Ten impenetrable particles of unequal masses

Point particles of masses 1, 3, 1, 3, 1, 2, 6, 1, 2 and 3 keep that order in a hard box of length 1. H = −Σ(1/mᵢ)∂ᵢ², and ψ vanishes at every contact, so this is a billiard in a 10-simplex. Bound its ground energy E, in units of π².

Bounds are rounded outwards (lower ones down, upper ones up). Percentages come from the printed bounds.

Equal masses m are free fermions with E = 385/m, and adding mass lowers E, so 385/6 ≤ E ≤ 385.

Let s₀, …, s₁₀ be the gaps. Their product φ is positive, and its local energy Hφ/φ, whose minimum is a lower bound (Barta), is 2/(s₀s₁) + 2/(3s₁s₂) + 2/(s₂s₃) + 2/(3s₃s₄) + 2/(s₄s₅) + 1/(s₅s₆) + 1/(3s₆s₇) + 2/(s₇s₈) + 1/(s₈s₉) + 2/(3s₉s₁₀). Apply AM–GM with the weights (8, 2, 7, 3, 7, 5, 2, 7, 4, 5)/50. The resulting monomial is least at s = (8, 10, 9, 10, 10, 12, 7, 9, 11, 9, 5)/100, so π²E ≥ 8×50³/(5⁵·6²·7²⁸·8²⁰·9³⁰·10³⁵·11¹¹·12¹⁴·15⁵)^(1/50), or E ≥ 140.8.

Dropping the kinetic energy of every (k + 1)-th particle turns it into a wall that may stand anywhere. A block between walls costs e/length², and by Hölder the blocks together cost at least (Σ∛e)³. Unequal blocks are triangles and tetrahedra, certified by finite elements. Their e and all cube roots are rounded down.

k | frozen particles | blocks' masses and e | cost
1 | 1, 3, 5, 7, 9 | (3) 1/3; (3) 1/3; (2) 1/2; (1) 1; (3) 1/3 | (0.693 + 0.693 + 0.793 + 1 + 0.693)³ ≥ 58.05
1 | 2, 4, 6, 8, 10 | (1) 1; (1) 1; (1) 1; (6) 1/6; (2) 1/2 | (1 + 1 + 1 + 0.550 + 0.793)³ ≥ 81.91
2 | 1, 4, 7, 10 | (3, 1) 3.111; (1, 2) 3.643; (1, 2) 3.643 | (1.459 + 1.538 + 1.538)³ ≥ 93.26
2 | 2, 5, 8 | (1) 1; (1, 3) 3.111; (2, 6) 1.555; (2, 3) 2.062 | (1 + 1.459 + 1.158 + 1.272)³ ≥ 116.8
2 | 3, 6, 9 | (1, 3) 3.111; (3, 1) 3.111; (6, 1) 2.475; (3) 1/3 | (1.459 + 1.459 + 1.352 + 0.693)³ ≥ 122.2
3 | 1, 5, 9 | (3, 1, 3) 7.028; (2, 6, 1) 7.398; (3) 1/3 | (1.915 + 1.948 + 0.693)³ ≥ 94.56
3 | 2, 6, 10 | (1) 1; (1, 3, 1) 10.83; (6, 1, 2) 6.729 | (1 + 2.212 + 1.887)³ ≥ 132.5
3 | 3, 7 | (1, 3) 3.111; (3, 1, 2) 7.924; (1, 2, 3) 8.116 | (1.459 + 1.993 + 2.009)³ ≥ 162.8
3 | 4, 8 | (1, 3, 1) 10.83; (1, 2, 6) 6.832; (2, 3) 2.062 | (2.212 + 1.897 + 1.272)³ ≥ 155.8

Each particle moves in k of its k + 1 rows, so E ≥ 58.05 + 81.91 ≥ 139.9, E ≥ (93.26 + 116.8 + 122.2)/2 ≥ 166.1 and E ≥ (94.56 + 132.5 + 162.8 + 155.8)/3 ≥ 181.8. From above, try Πsᵃ, with a power a for each gap.

gap | adjacent Σ1/m | a | Σ(1/m)/(2a − 1) | mean s
s₀ | 1 | 3/2 | 1/2 | 4/42 = 0.095
s₁ | 1 + 1/3 = 4/3 | 3/2 | 2/3 | 4/42 = 0.095
s₂ | 1/3 + 1 = 4/3 | 3/2 | 2/3 | 4/42 = 0.095
s₃ | 1 + 1/3 = 4/3 | 3/2 | 2/3 | 4/42 = 0.095
s₄ | 1/3 + 1 = 4/3 | 3/2 | 2/3 | 4/42 = 0.095
s₅ | 1 + 1/2 = 3/2 | 3/2 | 3/4 | 4/42 = 0.095
s₆ | 1/2 + 1/6 = 2/3 | 5/4 | 4/9 | 3.5/42 = 0.083
s₇ | 1/6 + 1 = 7/6 | 3/2 | 7/12 | 4/42 = 0.095
s₈ | 1 + 1/2 = 3/2 | 3/2 | 3/4 | 4/42 = 0.095
s₉ | 1/2 + 1/3 = 5/6 | 5/4 | 5/9 | 3.5/42 = 0.083
s₁₀ | 1/3 | 1 | 1/3 | 3/42 = 0.071

With Σ(2a + 1) = 42 and the fourth column's sum, Dirichlet's integral gives π²E ≤ 41×40×(79/12)/4. A polynomial factor improves on it:

degree | terms | E ≤ | excess over 181.8 | time
0 | 1 | 273.5 | 50% | 5 ms
1 | 11 | 270.8 | 49% | 5 ms
2 | 66 | 248.3 | 37% | 10 ms
3 | 286 | 242.7 | 33% | 0.1 s

So 181.8 ≤ E ≤ 242.7, where the lower bound is that of k = 3. The last trial state has the mean gaps (0.088, 0.097, 0.098, 0.098, 0.098, 0.101, 0.079, 0.093, 0.101, 0.083, 0.064).